Raising a lower bound a few operators at a time: 7 electrons in 6 orbitals of VH(CN)₂⁻

VH(CN)₂⁻, trigonal planar at the metal. It lies in the yz plane. Bond lengths in Å: C5–N6 1.17. We keep 7 electrons in 6 delocalized ROHF/def2-SVP orbitals of the doublet, named by their main parts, and freeze the other 44. Filled in the mean field: 1 = sp(N6), 2 = π(C5–N6), 3 = d(V). Half filled: 4 = dxy(V). Empty: 5 = dyz(V) − π*(C5–N6), 6 = dyz(V) + π*(C5–N6).

Let a_p and b_p remove an up and a down electron from orbital p, and E_pq = a_p†a_q + b_p†b_q. Then H = Σ h_pq E_pq + ½ Σ (pq|rs) (E_pq E_rs − δ_qr E_ps) is defined by these rounded integrals, with h_pq = h_qp and (pq|rs) = (qp|rs) = (rs|pq). Any others are set to zero. That can drop small repulsion integrals, apart from their mean field, which we add to h. With that and the rounding, this H is only a model of the active space. Energies are in millihartree.
h11 = −2565, h22 = −2312, h33 = −2155, h44 = −2223, h55 = −2118, h66 = −1987, h13 = −6, h23 = −40, h25 = −97, h26 = 188, h35 = −32, h36 = 31, h56 = −48
(11|11) = 752, (11|22) = 458, (11|33) = 168, (11|44) = 154, (11|55) = 228, (11|66) = 407, (22|22) = 486, (22|33) = 230, (22|44) = 221, (22|55) = 283, (22|66) = 442, (33|33) = 603, (33|44) = 604, (33|55) = 511, (33|66) = 316, (44|44) = 711, (44|55) = 548, (44|66) = 321, (55|55) = 515, (55|66) = 362, (66|66) = 456
(12|12) = 36, (13|13) = 3, (15|15) = 13, (16|16) = 39, (23|23) = 35, (24|24) = 2, (25|25) = 35, (26|26) = 108, (34|34) = 26, (35|35) = 20, (36|36) = 15, (45|45) = 21, (46|46) = 6, (56|56) = 134
(11|13) = 3, (11|15) = −10, (11|16) = −6, (11|23) = 78, (11|25) = 85, (11|26) = −133, (11|35) = 31, (11|36) = −48, (11|56) = −139, (22|13) = 2, (22|15) = −4, (22|16) = −2, (22|23) = 61, (22|25) = 25, (22|26) = −21, (22|35) = 19, (22|36) = −20, (22|56) = −114, (33|15) = 5, (33|16) = 3, (33|23) = −84, (33|25) = −21, (33|26) = 14, (33|35) = −22, (33|36) = 38, (33|56) = 153, (44|15) = 6, (44|16) = 3, (44|23) = −87, (44|25) = −27, (44|26) = 21, (44|35) = −24, (44|36) = 39, (44|56) = 176, (55|15) = 5, (55|23) = −52, (55|25) = −18, (55|26) = 13, (55|35) = −15, (55|36) = 25, (55|56) = 118, (66|15) = −2, (66|23) = 29, (66|25) = 4, (66|26) = 8, (66|35) = 10, (66|36) = −4, (66|56) = −58
(12|13) = 11, (12|15) = 20, (12|16) = −35, (13|15) = 6, (13|16) = −11, (15|16) = −22, (15|23) = −2, (15|25) = −2, (15|26) = 2, (15|56) = 4, (16|26) = 2, (16|56) = 3, (23|25) = 16, (23|26) = −18, (23|35) = 10, (23|36) = −15, (23|56) = −61, (24|34) = −6, (25|26) = −58, (25|35) = 5, (25|36) = −17, (25|56) = −20, (26|35) = −13, (26|36) = 23, (26|56) = 14, (34|46) = 2, (35|36) = 3, (35|56) = −17, (36|56) = 26, (45|46) = 11

E₀ is the lowest energy of this finite-basis H for 7 electrons with total spin 1/2. ⟨H⟩ is linear in the moments γ_pq = ⟨E_pq⟩ and Γ(pq|rs) = ⟨E_pq E_rs⟩ − δ_qr γ_ps, the spin-free one- and two-electron reduced density matrices (RDMs). As H is real, we can take the state to be real, with γ_pq = γ_qp and Γ(pq|rs) = Γ(rs|pq) = Γ(qp|sr). Minimizing ⟨H⟩ over all values of the moments that meet a chosen set of necessary conditions is a semidefinite program, and gives a lower bound (the variational 2-RDM method, or bootstrap).

Our operators are the excitations E_pq, the triplet excitations M_pq = √6 b_p†a_q, the singlet pairs S_pq = b_q a_p + b_p a_q, the triplet pairs T_pq = √6 a_q a_p, the hole pairs S† and T†, and c_p = √2 a_p and c†. The square roots only clear fractions. Averaging a state over all directions of its spin leaves γ and Γ unchanged, so we always do so, for trial states too. Then γ and Γ determine the averages of our operators' products. Normal ordering gives
⟨E_pq†E_rs⟩ = δ_pr γ_qs + Γ(qp|rs)
⟨M_pq†M_rs⟩ = 3δ_pr γ_qs − Γ(qp|rs) − 2Γ(qs|rp)
⟨S_pq†S_rs⟩ = Γ(pr|qs) + Γ(ps|qr)
⟨T_pq†T_rs⟩ = Γ(pr|qs) − Γ(ps|qr)
For holes, add 2δ_pq w_rs + 2δ_rs w_pq − δ_ps w_rq − δ_rq w_ps to each Γ(pq|rs), where w = δ − γ.

The N-representability conditions that we impose are:
- Sum rules, two for the number of electrons and one for the total spin: Σ γ_pp = 7, Σ_r Γ(pq|rr) = 6γ_pq and Σ Γ(pq|qp) = −12.
- Box bounds: 0 ≤ γ_pp ≤ 2, 0 ≤ Γ(pp|qq) ≤ 4, and any other γ is within ±1 and Γ within ±2.
- ⟨A†A⟩ ≥ 0 for each single operator A above.
- The square O†O has ⟨O†O⟩ ≥ 0 for every real combination O of the operators in a chosen basis, so that their moment matrix ⟨A†B⟩ is positive semidefinite. It has a block for each type of operator, and the constant 1 counts as type E. Complete blocks give the P (S, T), Q (S†, T†) and G (E, M) conditions.

This H is small enough to diagonalize, so we do that first. To make a trial state, we take the main kets of the exact lowest state, and optimize and round their amplitudes. This trial state, which we don't normalize, gives an upper bound. In its kets, pq creates the singlet pair a_p†b_q† + a_q†b_p†, pp creates a_p†b_p†, and a lone p creates a_p†.
ψ = 200|11 22 33 4⟩ − 24|11 33 66 4⟩ − 23|11 22 55 4⟩ + 13|11 33 56 4⟩ − 9|11 33 55 4⟩ − 8|11 22 56 4⟩ − 7|11 23 56 4⟩ − 6|11 22 66 4⟩ − 5|22 33 66 4⟩ + 4|11 23 66 4⟩ + 4|11 55 66 4⟩ + 3|22 33 56 4⟩ − 2|11 26 35 4⟩ − 2|22 33 55 4⟩
Its energy is U ≈ −9269.595, and its correlation energy, counted from its first ket, is 30. The orbitals hold 2.00, 1.95, 1.96, 1.00, 0.05 and 0.05 electrons, each rounded separately. By the gap we mean U minus the lower bound, and by a gain or loss a rise or fall of the lower bound. We also solve with complete blocks beforehand, and use that bound and E₀ to judge our progress and decide when to stop.

We start from the 99 operators that come nearest to annihilating ψ, and add 10 by a quick search that, after each solve, takes the candidate with the highest estimated gain per operator. That gives this basis:
Block E: all but the constant, E22, E41, E42, E43, E51, E52, E53, E54, E61 and E63
Block M: all but M41, M42, M43, M44, M51, M52, M53, M54, M61, M62, M63 and M64
Block S: all but S13, S14, S24 and S34
Block S†: all but S45†, S46†, S55†, S56† and S66†
Block T: all but T12, T13, T14, T23, T24 and T34
Block T†: all but T45†, T46† and T56†
Block c: c5, c6
Block c†: c1†, c2†, c3†
The bound is then −9327.9.

At each step we look for single operators or small groups that would rule out the current minimizer, and shortlist them, mainly by cheap estimates that use ψ. We try each candidate by solving again, and keep the one that raises the bound most per operator. Those that we show or work through are picked afterwards: the winner, and a sample that favours large gains and violations. Choices are made before rounding, and ties or very near ties are broken arbitrarily. Gains, losses and computed bounds follow from the rounded gaps, so a very small gain or loss shows as zero. Moments, matrix entries, weights and other diagnostics are each rounded from unrounded values, so they can disagree in the last digits, or show as zero when small. Numbers are computed in floating point unless they are called proved. Proved bounds are rounded outwards, and the windows between them come from the printed numbers, as do percentages. By the minimizer we mean the optimal moments, taken near their analytic centre if they aren't unique.

The dual solution is a certificate: it writes ⟨H⟩ as the bound plus nonnegative terms, such as weighted squares. A term's slack is its value in ψ, so the slacks add up to the gap and show where the bound, or ψ, falls short. In a tight certificate, an operator's square can therefore have a large weight only if the operator nearly annihilates ψ. A certificate's split into squares isn't unique, so squares that we quote in different places can come from different splits. In tables, O combines the new operators, and perhaps some already in the basis, so that its square has a negative average at the minimizer.

Step 1. The gap is 58.3. We try 24 candidates, and show 8.
Slack in each block or other part of the certificate, leaving out any that rounds to zero: E 10, M 1, S 33, S† 13, T 1.
add | O | ⟨O†O⟩ | in ψ | gain
1 | E44 + 0.8 E33 + 0.7 E55 + 0.6 E56 + 0.4 E65 − 2.6 | −0.26 | 0.016 | 41.8
E22 | E44 − 0.8 E22 + 0.6 E56 + 0.4 E65 | −0.40 | 0.36 | 41.8
E61 | E16 − 0.4 E15 + 0.2 E61 | −0.052 | 0.057 | 0.5
E63 | E25 − 0.6 E63 | −0.38 | 0.60 | 2.1
M44 | M36 − 0.6 M44 − 0.6 M66 + 0.5 M26 | −0.76 | 1.2 | 2.2
M51 | M25 + 0.7 M11 + 0.5 M36 + 0.4 M26 + 0.2 M21 + 0.2 M51 | −0.064 | 0.24 | 0.1
S56† | S22† + 0.5 S23† − 0.5 S56† | −0.39 | 0.30 | 6.5
T56† | T23† − 0.4 T56† | −0.45 | 0.87 | 2.8
We keep the constant.

Step 2. The gap is 16.51. We try 29 candidates, and show 8.
Slack by part: E 5.4, M 2.0, S 6.1, S† 2.0, T 0.4, T† 0.6.
Terms with most slack, taking at most one from each block: the square of S56 − 0.95 S66 − 0.39 S55 − 0.25 S22 + … with weight 100 has 3.2; the square of E44 + 0.92 E33 + 0.77 E55 − 3.1 + … with weight 188 has 3.0.
(a) The minimizer has Γ(25|36) = 0.61 (0.09 in ψ; coefficient −34 in ⟨H⟩, counting every term with this moment), γ22 = 1.92, γ66 = 0.10, Γ(25|52) = −0.12 and Γ(36|63) = −0.06. For O = E36 − 0.3 E52,
⟨O†O⟩ = [γ66 + Γ(36|63)] + 0.09[γ22 + Γ(25|52)] − 0.6Γ(25|36) = 0.040 + 0.162 − 0.366 = −0.164, against 0.13 in ψ.
Adding E52 gains 4.54.
(b) The minimizer has Γ(22|33) = 3.30 (3.82 in ψ) and Γ(23|32) = −1.58 (−1.91 in ψ; coefficient 35 in ⟨H⟩). For A = T23† and B = T56†,
⟨A†A⟩ = 6 − 3γ22 − 3γ33 + Γ(22|33) − Γ(23|32) = 0.02
⟨A†B⟩ = Γ(25|36) − Γ(26|35) = 1.03, ⟨B†B⟩ = 6 − 3γ55 − 3γ66 + Γ(55|66) − Γ(56|65) = 5.21
So O = A − 0.2B has ⟨O†O⟩ = −0.18, against 0.21 in ψ.
Adding T56† gains 2.11.
Gains from other candidates: E53 → 2.14; E63 → 1.72; M51 → 0.10; M52 → 0.78; M54 → 0.00; S55† → 2.39.
We keep E52, which moves an electron from π(C5–N6) to dyz(V) − π*(C5–N6).

Step 3. The gap is 11.97. We try 26 candidates, and show 8.
Slack by part: E 3.1, M 2.1, S 4.7, S† 1.9, T† 0.2.
Terms with most slack: the square of S66 − 0.97 S56 + 0.44 S55 + 0.24 S22 + … with weight 79 has 2.8; the square of E44 + 0.93 E33 + 0.82 E55 − 2.95 + … with weight 286 has 1.3; the square of S11† − 0.34 S26† + 0.22 S25† − 0.07 S36† + … with weight 112 has 1.0.
(a) The minimizer has Γ(33|33) = 1.477 (1.96 in ψ), γ33 = 1.734, γ55 = 0.15, Γ(35|35) = −0.34 and Γ(55|55) = 0.12. For O = S33† + 0.2 S55†,
⟨O†O⟩ = [4 − 4γ33 + 2Γ(33|33)] + 0.04[4 − 4γ55 + 2Γ(55|55)] + 0.8Γ(35|35) = 0.018 + 0.146 − 0.272 = −0.108, against 0.044 in ψ.
Adding S55† gains 1.35.
(b) The minimizer has Γ(35|53) = −0.096 (−0.02 in ψ; coefficient 20 in ⟨H⟩), Γ(26|35) = −0.22 (0.03 in ψ; coefficient −26 in ⟨H⟩), Γ(35|35) = −0.344 (−0.22 in ψ; coefficient 20 in ⟨H⟩), γ22 = 1.93, γ55 = 0.154, Γ(26|53) = 0.03 and Γ(26|62) = −0.03. For O = E35 + 0.2 E53 + 0.1 E62,
⟨O†O⟩ = [γ55 + Γ(35|53)] + 0.04[γ33 + Γ(35|53)] + 0.01[γ22 + Γ(26|62)] + 0.4Γ(35|35) + 0.2Γ(26|35) + 0.04Γ(26|53) = 0.058 + 0.066 + 0.019 − 0.138 − 0.044 + 0.001 = −0.038, against 0.043 in ψ.
Adding E53 gains 0.73.
(c) The minimizer has Γ(24|46) = −0.36 (0.00 in ψ; coefficient 0 in ⟨H⟩) and Γ(34|46) = −0.27 (0.00 in ψ; coefficient 4 in ⟨H⟩). For A = M26, B = M36 and C = M44,
⟨A†A⟩ = 3γ66 − 2Γ(22|66) − Γ(26|62) = 0.16
⟨A†B⟩ = −2Γ(23|66) − Γ(26|63) = 0.00, ⟨B†B⟩ = 3γ66 − 2Γ(33|66) − Γ(36|63) = 0.14
⟨A†C⟩ = −2Γ(24|46) − Γ(26|44) = 0.74, ⟨B†C⟩ = −2Γ(34|46) − Γ(36|44) = 0.51, ⟨C†C⟩ = 3γ44 − 3Γ(44|44) = 2.72
So O = A + 0.8B − 0.4C has ⟨O†O⟩ = −0.23, against 0.64 in ψ.
Adding M44 gains 1.39.
Gains from other candidates: M43 → 0.00; M64 → 0.24; T23 → 0.01; T34 → 0.00; T46† → 0.15.
We keep M44, which flips the spin in dxy(V).

Step 4. The gap is 10.58. We try 26 candidates, and show 11.
(a) The minimizer has Γ(33|33) = 1.599 (1.96 in ψ), γ33 = 1.794, γ55 = 0.12, Γ(35|35) = −0.33 and Γ(55|55) = 0.10. For O = S33† + 0.2 S55†,
⟨O†O⟩ = [4 − 4γ33 + 2Γ(33|33)] + 0.04[4 − 4γ55 + 2Γ(55|55)] + 0.8Γ(35|35) = 0.022 + 0.149 − 0.264 = −0.093, against 0.044 in ψ.
Adding S55† gains 1.13.
(b) The minimizer has Γ(34|45) = −0.26 (0.00 in ψ; coefficient 0 in ⟨H⟩), Γ(33|44) = 1.92, Γ(34|43) = −1.04, Γ(35|44) = −0.04, Γ(44|55) = 0.06 and Γ(45|54) = −0.04. For O = S45 + 0.3 S34,
⟨O†O⟩ = [Γ(44|55) + Γ(45|54)] + 0.09[Γ(33|44) + Γ(34|43)] + 0.6[Γ(34|45) + Γ(35|44)] = 0.020 + 0.079 − 0.180 = −0.081, against 0.11 in ψ.
Adding S34 gains 0.20.
(c) The minimizer has Γ(33|33) = 1.60 (1.96 in ψ). For A = S11†, B = S33† and C = S56†,
⟨A†A⟩ = 4 − 4γ11 + 2Γ(11|11) = 0.00
⟨A†B⟩ = 2Γ(13|13) = −0.001, ⟨B†B⟩ = 4 − 4γ33 + 2Γ(33|33) = 0.02
⟨A†C⟩ = 2Γ(15|16) = 0.26, ⟨B†C⟩ = 2Γ(35|36) = −0.25, ⟨C†C⟩ = 2 − γ55 − γ66 + Γ(55|66) + Γ(56|65) = 1.86
So O = A − 0.7B − 0.2C has ⟨O†O⟩ = −0.088, against 0.044 in ψ.
Adding S56† gains 0.92.
Gains from other candidates: E53 → 0.61; E61 → 0.51; M53 → 0.09; M62 → 0.17; M63 → 0.07; M64 → 0.02; S45† → 0.14; T56† → 0.11.
We keep S55†, which puts a singlet pair into dyz(V) − π*(C5–N6). To see why S33† and S55† go together, note that S33†|11 22 55 4⟩ = S55†|11 22 33 4⟩. These kets have amplitudes −23 and 200 in ψ, so they cancel in S33† + 0.12 S55†. Its square averages to 0.016 in ψ, against 0.068 for S33† alone. The new certificate has S55† in the square of S33† + 0.76 S44† + 0.52 S11† + 0.15 S55† + …, with weight 8.7, and its cross terms with S55† supply 5.1 of the coefficient 20 of Γ(35|35) in ⟨H⟩.

Step 5. The gap is 9.45. We try 29 candidates, and show 9.
(a) The minimizer has Γ(33|33) = 1.67 (1.96 in ψ). For A = S33†, B = S22†, C = S23† and D = S56†,
⟨A†A⟩ = 4 − 4γ33 + 2Γ(33|33) = 0.067
⟨A†B⟩ = 2Γ(23|23) = 0.021, ⟨B†B⟩ = 4 − 4γ22 + 2Γ(22|22) = 0.09
⟨A†C⟩ = −2γ23 + 2Γ(23|33) = 0.038, ⟨B†C⟩ = −2γ23 + 2Γ(22|23) = −0.01, ⟨C†C⟩ = 2 − γ22 − γ33 + Γ(22|33) + Γ(23|32) = 0.10
⟨A†D⟩ = 2Γ(35|36) = −0.34, ⟨B†D⟩ = 2Γ(25|26) = 0.25, ⟨C†D⟩ = Γ(25|36) + Γ(26|35) = 0.17, ⟨D†D⟩ = 2 − γ55 − γ66 + Γ(55|66) + Γ(56|65) = 1.89
So O = A − 0.6B − 0.6C + 0.3D has ⟨O†O⟩ = −0.13, against 0.062 in ψ.
Adding S56† gains 1.14.
(b) The minimizer has Γ(16|16) = −0.123 (−0.05 in ψ; coefficient 39 in ⟨H⟩), Γ(22|22) = 1.910 (1.943 in ψ), Γ(12|12) = −0.001 (0.010 in ψ; coefficient 36 in ⟨H⟩), γ11 = 1.999, γ22 = 1.933, γ66 = 0.08, Γ(11|11) = 1.998, Γ(26|26) = −0.268 and Γ(66|66) = 0.06. For O = S11† + 0.7 S22† + 0.2 S66†,
⟨O†O⟩ = [4 − 4γ11 + 2Γ(11|11)] + 0.49[4 − 4γ22 + 2Γ(22|22)] + 0.04[4 − 4γ66 + 2Γ(66|66)] + 2.8Γ(12|12) + 0.8Γ(16|16) + 0.56Γ(26|26) = 0.000 + 0.043 + 0.152 − 0.003 − 0.098 − 0.150 = −0.056, against 0.067 in ψ.
Adding S66† gains 1.12.
Gains from other candidates: E54 → 0.08; E63 → 0.67; M61 → 1.13; M62 → 0.13; S34 → 0.14; S45† → 0.08; T46† → 0.06.
We keep S56†, which puts a singlet pair into dyz(V) − π*(C5–N6) and dyz(V) + π*(C5–N6).

Step 6. The gap is 8.31. We try 27 candidates, and show 12.
Terms with most slack: the square of S66 − 0.88 S56 + 0.33 S55 + 0.22 S22 + … with weight 93 has 2.1; the square of E44 + 0.91 E33 + 0.8 E55 − 2.99 + … with weight 272 has 1.3; the square of S11† − 0.31 S26† + 0.18 S25† − 0.14 S12† + … with weight 115 has 0.8.
(a) The minimizer has Γ(16|61) = −0.077 (−0.046 in ψ; coefficient 39 in ⟨H⟩), Γ(16|16) = −0.20 (−0.05 in ψ; coefficient 39 in ⟨H⟩), γ11 = 2.00 and γ66 = 0.078. For O = E16 + 0.1 E61,
⟨O†O⟩ = [γ66 + Γ(16|61)] + 0.01[γ11 + Γ(16|61)] + 0.2Γ(16|16) = 0.001 + 0.019 − 0.040 = −0.020, against 0.012 in ψ.
Adding E61 gains 1.45.
(b) The minimizer has γ11 = 1.999, γ22 = 1.936, Γ(11|11) = 1.999, Γ(12|12) = 0.000, Γ(22|22) = 1.911, Γ(26|26) = −0.27 and Γ(66|66) = 0.06. For O = S11† + 0.7 S22† + 0.2 S66†,
⟨O†O⟩ = [4 − 4γ11 + 2Γ(11|11)] + 0.49[4 − 4γ22 + 2Γ(22|22)] + 0.04[4 − 4γ66 + 2Γ(66|66)] + 2.8Γ(12|12) + 0.8Γ(16|16) + 0.56Γ(26|26) = 0.002 + 0.038 + 0.152 + 0.000 − 0.160 − 0.151 = −0.119, against 0.067 in ψ.
Adding S66† gains 4.53.
(c) The minimizer has Γ(11|66) = 0.155 (0.09 in ψ). For O = M16 − 0.1 M61,
⟨O†O⟩ = [3γ66 − 2Γ(11|66) − Γ(16|61)] + 0.01[3γ11 − 2Γ(11|66) − Γ(16|61)] + 0.6Γ(16|16) = 0.001 + 0.058 − 0.120 = −0.061, against 0.035 in ψ.
Adding M61 gains 1.69.
Gains from other candidates: E43 → 0.03; E53 → 0.31; E54 → 0.03; E63 → 0.73; M53 and M62 → 0.22; M62 → 0.08; M63 → 0.07; S34 → 0.10; T46† → 0.07.
We keep S66†, which puts a singlet pair into dyz(V) + π*(C5–N6). Note that S22†|11 33 66 4⟩ = S66†|11 22 33 4⟩. These kets have amplitudes −24 and 200 in ψ, so they cancel in S22† + 0.12 S66†. Its square averages to 0.040 in ψ, against 0.10 for S22† alone. The new certificate has S66† in the square of S22† + 0.84 S11† − 0.44 S26† + 0.16 S66† + …, with weight 51, and its cross terms with S66† supply 28 of the coefficient 39 of Γ(16|16) in ⟨H⟩.

Step 7. The gap is 3.78. We try 29 candidates, and show 8.
Slack by part: E 1.42, M 0.84, S 0.72, S† 0.64, T 0.01, T† 0.15.
Terms with most slack: the square of M66 + 0.78 M22 + 0.6 M11 − 0.56 M56 + … with weight 22 has 0.7; the square of E26 + 0.78 E44 + 0.68 E33 − 1.96 + … with weight 47 has 0.7.
(a) The minimizer has Γ(34|45) = −0.17 (0.00 in ψ; coefficient 0 in ⟨H⟩) and Γ(34|46) = −0.21 (0.00 in ψ; coefficient 4 in ⟨H⟩). For A = S45, B = S46 and C = S34,
⟨A†A⟩ = Γ(44|55) + Γ(45|54) = 0.01
⟨A†B⟩ = Γ(44|56) + Γ(45|64) = −0.02, ⟨B†B⟩ = Γ(44|66) + Γ(46|64) = 0.04
⟨A†C⟩ = Γ(34|45) + Γ(35|44) = −0.20, ⟨B†C⟩ = Γ(34|46) + Γ(36|44) = −0.22, ⟨C†C⟩ = Γ(33|44) + Γ(34|43) = 0.92
So O = A + 0.8B + 0.4C has ⟨O†O⟩ = −0.15, against 0.18 in ψ.
Adding S34 gains 0.15.
(b) The minimizer has Γ(25|36) = 0.29 (0.09 in ψ; coefficient −34 in ⟨H⟩). For A = E25, B = E36, C = E63 and D = E52,
⟨A†A⟩ = γ55 + Γ(25|52) = 0.044
⟨A†B⟩ = Γ(25|63) = −0.0110, ⟨B†B⟩ = γ66 + Γ(36|63) = 0.058
⟨A†C⟩ = Γ(25|36) = 0.291, ⟨B†C⟩ = Γ(36|36) = −0.083, ⟨C†C⟩ = γ33 + Γ(36|63) = 1.87
⟨A†D⟩ = Γ(25|25) = −0.080, ⟨B†D⟩ = Γ(25|36) = 0.291, ⟨C†D⟩ = Γ(25|63) = −0.01, ⟨D†D⟩ = γ22 + Γ(25|52) = 1.90
So O = A − 0.6B − 0.2C + 0.1D has ⟨O†O⟩ = −0.015, against 0.050 in ψ.
Adding E63 gains 0.39.
Gains from other candidates: E43 → 0.12; E53 → 0.30; M53 → 0.06; M53, M62 and M63 → 0.16; S45† → 0.07; S46† → 0.29.
We keep E63, which moves an electron from d(V) to dyz(V) + π*(C5–N6).

Step 8. The gap is 3.39. We try 24 candidates, and show 7.
(a) The minimizer has Γ(34|45) = −0.142 (0.00 in ψ; coefficient 0 in ⟨H⟩), Γ(45|54) = −0.069 (−0.02 in ψ; coefficient 21 in ⟨H⟩), Γ(33|44) = 1.92, Γ(34|43) = −0.99, Γ(35|44) = −0.005 and Γ(44|55) = 0.083. For O = S45 + 0.2 S34,
⟨O†O⟩ = [Γ(44|55) + Γ(45|54)] + 0.04[Γ(33|44) + Γ(34|43)] + 0.4[Γ(34|45) + Γ(35|44)] = 0.0140 + 0.0372 − 0.0588 = −0.0076, against 0.062 in ψ.
Adding S34 gains 0.11.
(b) The minimizer has Γ(25|36) = 0.25 (0.09 in ψ; coefficient −34 in ⟨H⟩) and Γ(35|35) = −0.33 (−0.22 in ψ; coefficient 20 in ⟨H⟩). For A = M26, B = M35, C = M53 and D = M62,
⟨A†A⟩ = 3γ66 − 2Γ(22|66) − Γ(26|62) = 0.16
⟨A†B⟩ = −2Γ(23|56) − Γ(26|53) = −0.054, ⟨B†B⟩ = 3γ55 − 2Γ(33|55) − Γ(35|53) = 0.22
⟨A†C⟩ = −2Γ(25|36) − Γ(26|35) = −0.49, ⟨B†C⟩ = −3Γ(35|35) = 0.99, ⟨C†C⟩ = 3γ33 − 2Γ(33|55) − Γ(35|53) = 5.61
⟨A†D⟩ = −3Γ(26|26) = 0.86, ⟨B†D⟩ = −2Γ(25|36) − Γ(26|35) = −0.49, ⟨C†D⟩ = −2Γ(23|56) − Γ(26|53) = −0.05, ⟨D†D⟩ = 3γ22 − 2Γ(22|66) − Γ(26|62) = 5.80
So O = A − 0.9B + 0.2C − 0.2D has ⟨O†O⟩ = −0.18, against 0.064 in ψ.
Adding M53 and M62 gains 0.36, and separately they gain 0.15 and 0.03.
(c) The minimizer has Γ(34|46) = −0.21 (0.00 in ψ; coefficient 4 in ⟨H⟩) and Γ(33|44) = 1.92 (1.96 in ψ). For A = S34† and B = S46†,
⟨A†A⟩ = 2 − γ33 − γ44 + Γ(33|44) + Γ(34|43) = 0.005
⟨A†B⟩ = −γ36 + Γ(34|46) + Γ(36|44) = −0.20, ⟨B†B⟩ = 2 − γ44 − γ66 + Γ(44|66) + Γ(46|64) = 0.95
So O = A + 0.2B has ⟨O†O⟩ = −0.037, against 0.058 in ψ.
Adding S46† gains 0.26.
Gains from other candidates: E53 → 0.11; E54 → 0.04; M52, M53 and M62 → 0.58; T46† → 0.00.
We keep S46†, which puts a singlet pair into dxy(V) and dyz(V) + π*(C5–N6).

Step 9. The gap is 3.13. We try 25 candidates, and show 6.
add | O | ⟨O†O⟩ | in ψ | gain
E43 | E45 + 0.8 E46 + 0.3 E43 | −0.057 | 0.12 | 0.03
E53 | E35 + 0.6 E16 + 0.4 E25 + 0.3 E36 + 0.2 E53 | −0.0075 | 0.015 | 0.10
M52, M53, M62 | M26 − 0.9 M35 + 0.2 M53 − 0.2 M62 + 0.1 M52 | −0.21 | 0.047 | 0.51
M53 | M66 − 0.7 M56 + 0.6 M35 − 0.5 M65 − 0.3 M26 − 0.13 M53 | −0.0086 | 0.042 | 0.11
S34 | S45 + 0.8 S46 + 0.2 S34 | −0.056 | 0.067 | 0.05
S45† | S34† − 0.5 S24† + 0.2 S45† | −0.015 | 0.061 | 0.02
We keep M52, M53 and M62.

With 11 operators added, the bound is −9272.217 and the gap is 2.622. We stop here, because little is left to gain in this way.

Gains from completing one block: E → 0.277; M → 0.150; S → 0.069; S† → 0.031; T → 0.000; T† → 0.004.
Completing every block, which gives all of P, Q and G, would leave a gap of 2.179. Adding the T1 and T2 conditions as well, ⟨O†O + OO†⟩ ≥ 0 for every cubic O, would leave 0.332.

The sum-of-squares certificate for the conditions that we chose, rounded to rational numbers and verified in exact arithmetic, proves E₀ ≥ −9272.217. These are some of its main squares:
weight | operator | slack
317 | E44 + 0.91 E33 + 0.76 E55 − 3.01 + … | 0.17
94 | E26 − 0.42 E25 + 0.18 E36 + 0.16 E62 + … | 0.10
61 | S56 − 0.71 S66 − 0.16 S22 + 0.1 S26 + … | 0.06
30 | S22† + 0.52 S23† − 0.16 S56† + 0.13 S66† + … | 0.01
13 | M26 − 0.32 M25 + 0.19 M16 + 0.19 M36 + … | 0.14
13 | S66 + 0.96 S55 + 0.36 S44 + 0.21 S33 + … | 0.24
Note that E26|11 33 66 4⟩ = E62|11 22 33 4⟩. These kets have amplitudes −24 and 200 in ψ, so they cancel in E26 + 0.12 E62. Its square averages to 0.0094 in ψ, against 0.037 for E26 alone.
Note that S56|11 33 56 4⟩ = S22|11 22 33 4⟩. These kets have amplitudes 13 and 200 in ψ, so they cancel in S56 − 0.065 S22. Its square averages to 0.014 in ψ, against 0.031 for S56 alone.
Note that S22†|11 33 56 4⟩ = 2 S56†|11 22 33 4⟩. These kets have amplitudes 13 and 200 in ψ, so they cancel in S22† − 0.13 S56†. Its square averages to 0.064 in ψ, against 0.10 for S22† alone.

With the trial state, we have proved −9272.217 ≤ E₀ ≤ −9269.594, a window of 2.623, or 8.7% of ψ's correlation energy. Our earlier diagonalization gave E₀ ≈ −9269.889, so the lower bound is off by 2.328 and the upper by 0.295.